The anatomy of a DQG certificate for NPO, (6e, 6o)

The model geometry is linear, with these bond lengths in Å: P–N 1.49; P–O 1.48. H is the Coulomb Hamiltonian of 6 electrons in the 6 natural orbitals of a ¹A₁ CASSCF/def2-SVP solution, with 12 inner orbitals (8 a₁, 2 b₁, 2 b₂) kept full. This finite model is defined by its integrals in double precision, and its lower bounds say nothing about the continuum.

Orbitals (C2v labels; main atomic weights):
1 (a₁): σ(P–N); N 2p 59%, P 3s 20%
2 (b₁), 3 (b₂): π(P–N); N 2p 65%, P 3p 28%
4 (b₁), 5 (b₂): π*(P–N, P–O); P 3p 50%, N 2p 34%
6 (a₁): σ*(P–N, P–O); P 3s 39%, N 2p 35%, non-valence 11%

The determinant Φ with occupations |222000⟩ lies at −469.7037 hartree. E is H's lowest singlet eigenvalue, in millihartree (mEh) from there, and −E will be called the correlation energy. Which spin and symmetry blocks of the D, Q and G conditions carry the lower bound, and which squares hold its slack?

Energy bounds are rounded outwards (lower ones down, upper ones up). The gaps and percentages that follow come from the printed numbers, except the channels' shares in Φ and Ψ, which are rounded to add up to 100%.

⟨H⟩ is linear in the one- and two-electron density matrices (the moments), so its minimum under conditions that every state obeys is a lower bound, here certified in interval arithmetic. The minimizing moments are called the optimum. With annihilators a, occupations n = a†a and their total N, ⟨B†B⟩ ≥ 0 for any linear combination B of monomials aa (D), a†a† (Q) or a†a (G). For aaa (T1) or a†aa (T2), the three-electron terms cancel in ⟨B†B + BB†⟩ ≥ 0. T2′ is ⟨B†B + CC†⟩ ≥ 0, where C is of type a†aa and B adds single annihilators to it. The moments are spin-invariant, and obey the sum rules ⟨X(N − 6)⟩ = ⟨XS_z⟩ = 0 for X = 1 or a†a. So the 6 electrons form 6 singlet and 9 triplet pairs, as do the 6 holes. The singlet operators are P(p,q) = (a_p↑a_q↓ + a_q↑a_p↓)/√2, P(p,p) = a_p↑a_p↓ and C(p,q) = (a†_p↑a_q↑ + a†_p↓a_q↓)/√2, and the triplets are represented by R(p,q) = a_p↑a_q↑ and M(p,q) = a†_p↑a_q↓. Each condition thus splits into a singlet and a triplet channel, which are matrices with a row for each operator.

Full CI (55 ¹A₁ functions) gives a state Ψ with the leading weights |222000⟩ 0.910, |211110⟩ 0.016, |112101⟩ 0.015, |121011⟩ 0.015, |202200⟩ 0.013, |220020⟩ 0.013 and occupations 1.945, 1.932, 1.932, 0.068, 0.068, 0.054. Ψ proves E ≤ −134.472 and is numerically exact, so a lower bound's gap to that is its own slack. DQG gives E ≥ −141.60 in 0.08 s, a gap of 7.128 mEh, or 5.3% of the correlation energy.

The multipliers found write H − L = Σ w B†B, with L the bound and w ≥ 0 in mEh, up to the sum rules and the spin average. So in Φ the squares add up to −L = 141.6 mEh. These are the largest, with the leading terms of each normalized B (all such details are uncertified).
block | terms of B that annihilate Φ | its other terms | w | ⟨B†B⟩ in Φ | product
G singlet A₁ | 0.57 C(1,6) + 0.53 C(2,4) − 0.53 C(3,5) + … | 0.20 C(4,2) − 0.20 C(5,3) + 0.18 C(6,1) + … | 1032 | 0.11 | 114
G triplet A₁ | 0.62 M(1,6) + 0.53 M(2,4) − 0.53 M(3,5) + … | −0.11 M(4,2) + 0.11 M(5,3) − 0.09 M(6,1) | 353 | 0.033 | 11.6
Q singlet A₁ | 0.68 P†(1,1) + 0.49 P†(2,2) + 0.49 P†(3,3) + … | 0.11 P†(6,6) + 0.11 P†(4,4) + 0.11 P†(5,5) | 178 | 0.033 | 5.87
D singlet A₁ | 0.58 P(4,4) + 0.58 P(5,5) + 0.53 P(6,6) + … | 0.12 P(1,1) + 0.10 P(2,2) + 0.10 P(3,3) | 146 | 0.034 | 4.96
That is 96% of the sum.

In Ψ they add up to the gap, and the bound would be exact if every B annihilated Ψ. These are the largest there.
block | terms of B that annihilate Φ | its other terms | w | ⟨B†B⟩ in Ψ | product
G singlet A₁ | 0.57 C(1,6) + 0.53 C(2,4) − 0.53 C(3,5) + … | 0.20 C(4,2) − 0.20 C(5,3) + 0.18 C(6,1) + … | 1032 | 0.0016 | 1.65
G singlet B₁ | 0.60 C(1,4) + 0.49 C(2,6) − 0.45 C(1,2) + … | 0.03 C(4,1) + 0.02 C(6,2) | 371 | 0.0021 | 0.779
G singlet B₂ | 0.60 C(1,5) − 0.49 C(3,6) + 0.45 C(1,3) + … | 0.03 C(5,1) − 0.02 C(6,3) | 371 | 0.0021 | 0.779
G singlet A₁ | 0.80 C(1,6) − 0.42 C(2,4) + 0.42 C(3,5) + … | −0.05 C(6,1) + 0.03 C(1,1) − 0.02 C(2,2) − 0.02 C(3,3) | 189 | 0.0023 | 0.435
That is 51% of the sum.

Each channel's share of those two sums, over all its squares before rounding, and the bound without it:
channel | rows | in Φ | in Ψ | E ≥ without it | factor on the gap
D singlet | 21 | 4% | 7% | −145.08 | ×1.49
D triplet | 15 | < 1% | 2% | −141.62 | ×1.00
Q singlet | 21 | 4% | 4% | −145.74 | ×1.58
Q triplet | 15 | < 1% | < 1% | −141.60 | ×1.00
G singlet | 36 | 81% | 77% | −839 | ×98.8
G triplet | 36 | 11% | 10% | −147.34 | ×1.81

Without the G singlet, the optimum violates G, for example on orbitals 2, 3 [π(P–N)] and 4, 5 [π*(P–N, P–O)]. Take B₁ = a†₅↑a₃↑, B₂ = a†₅↓a₃↓ and B₃ = a†₂↑a₄↑.
rounded mean of | Ψ | optimum
B₁†B₁ = n₃↑(1−n₅↑) = n₃↑ − n₃↑n₅↑ | 0.963 | 0.812
B₂†B₂ = n₃↓(1−n₅↓) = n₃↓ − n₃↓n₅↓ | 0.963 | 0.812
B₃†B₃ = (1−n₂↑)n₄↑ = n₄↑ − n₂↑n₄↑ | 0.031 | 0.188
B₁†B₂ = a†₃↑a₅↑a†₅↓a₃↓ = −a†₃↑a†₅↓a₅↑a₃↓ | 0.013 | 0.000
B₁†B₃ = a†₃↑a₅↑a†₂↑a₄↑ = a†₂↑a†₃↑a₅↑a₄↑ | 0.048 | 0.391
B₂†B₃ = a†₃↓a₅↓a†₂↑a₄↑ = a†₂↑a†₃↓a₅↓a₄↑ | 0.077 | 0.391
For B = B₁ + B₂ − 2B₃, the last column gives ⟨B†B⟩ = 0.812 + 0.812 + 4×0.188 + 2×0.000 − 4×0.391 − 4×0.391 = −0.752, against 1.576 in Ψ.

Without the G triplet, the optimum violates G, for example on orbitals 2, 3 [π(P–N)] and 4, 5 [π*(P–N, P–O)]. Take B₁ = a†₄↑a₂↓, B₂ = a†₅↑a₃↓ and B₃ = a†₂↑a₄↓.
rounded mean of | Ψ | optimum
B₁†B₁ = n₂↓(1−n₄↑) = n₂↓ − n₂↓n₄↑ | 0.9505 | 0.9496
B₂†B₂ = n₃↓(1−n₅↑) = n₃↓ − n₃↓n₅↑ | 0.9505 | 0.9496
B₃†B₃ = (1−n₂↑)n₄↓ = n₄↓ − n₂↑n₄↓ | 0.0181 | 0.0282
B₁†B₂ = a†₂↓a₄↑a†₅↑a₃↓ = −a†₂↓a†₅↑a₄↑a₃↓ | −0.0081 | −0.0088
B₁†B₃ = a†₂↓a₄↑a†₂↑a₄↓ = −a†₂↑a†₂↓a₄↓a₄↑ | 0.1204 | 0.1593
B₂†B₃ = a†₃↓a₅↑a†₂↑a₄↓ = a†₂↑a†₃↓a₅↑a₄↓ | −0.0293 | −0.0714
For B = 2B₁ − B₂ − 11B₃, the last column gives ⟨B†B⟩ = 4×0.9496 + 0.9496 + 121×0.0282 + 4×0.0088 − 44×0.1593 − 22×0.0714 = −0.3846, against 1.0328 in Ψ.

Without the Q singlet, the optimum violates Q, for example on orbitals 1 [σ(P–N)] and 6 [σ*(P–N, P–O)]. Take B₁ = a†₆↑a†₆↓ and B₂ = a†₁↑a†₁↓.
rounded mean of | Ψ | optimum
B₁†B₁ = (1−n₆↑)(1−n₆↓) = 1 − n₆↑ − n₆↓ + n₆↑n₆↓ | 0.957 | 0.961
B₂†B₂ = (1−n₁↑)(1−n₁↓) = 1 − n₁↑ − n₁↓ + n₁↑n₁↓ | 0.011 | 0.005
B₁†B₂ = a₆↓a₆↑a†₁↑a†₁↓ = a†₁↑a†₁↓a₆↓a₆↑ | −0.091 | −0.115
In the last column the cross term's size exceeds the Cauchy–Schwarz limit √(0.961×0.005) = 0.069. For B = B₁ + 6B₂, ⟨B†B⟩ = 0.961 + 36×0.005 − 12×0.115 = −0.239, against 0.261 in Ψ.

Without the D singlet, the optimum violates D, for example on orbitals 1 [σ(P–N)] and 6 [σ*(P–N, P–O)]. Take B₁ = a₁↓a₁↑ and B₂ = a₆↓a₆↑.
rounded mean of | Ψ | optimum
B₁†B₁ = n₁↑n₁↓ | 0.957 | 0.958
B₂†B₂ = n₆↑n₆↓ | 0.011 | 0.003
B₁†B₂ = a†₁↑a†₁↓a₆↓a₆↑ | −0.091 | −0.117
In the last column the cross term's size exceeds the Cauchy–Schwarz limit √(0.958×0.003) = 0.054. For B = B₁ + 6B₂, ⟨B†B⟩ = 0.958 + 36×0.003 − 12×0.117 = −0.338, against 0.261 in Ψ.

Dropping a single symmetry block of G gives these lower bounds, and factors on the gap.
symmetry | rows | singlet | triplet
A₁ | 12 | −839 (×98.8) | −147.14 (×1.78)
A₂ | 8 | −146.55 (×1.69) | −141.74 (×1.02)
B₁ | 8 | −150.80 (×2.29) | −141.69 (×1.01)
B₂ | 8 | −150.80 (×2.29) | −141.69 (×1.01)

Adding three-index channels to DQG, one at a time:
added | rows | E ≥ | gap closed | seconds
T1 doublet | 70 | −138.88 | 38% | 0.1
T1 quartet | 20 | −140.96 | 9.0% | 0.09
T2′ doublet | 222 | −135.612 | 84% | 0.3
T2′ quartet | 90 | −138.98 | 37% | 0.2
all four | 402 | −135.610 | 84% | 0.4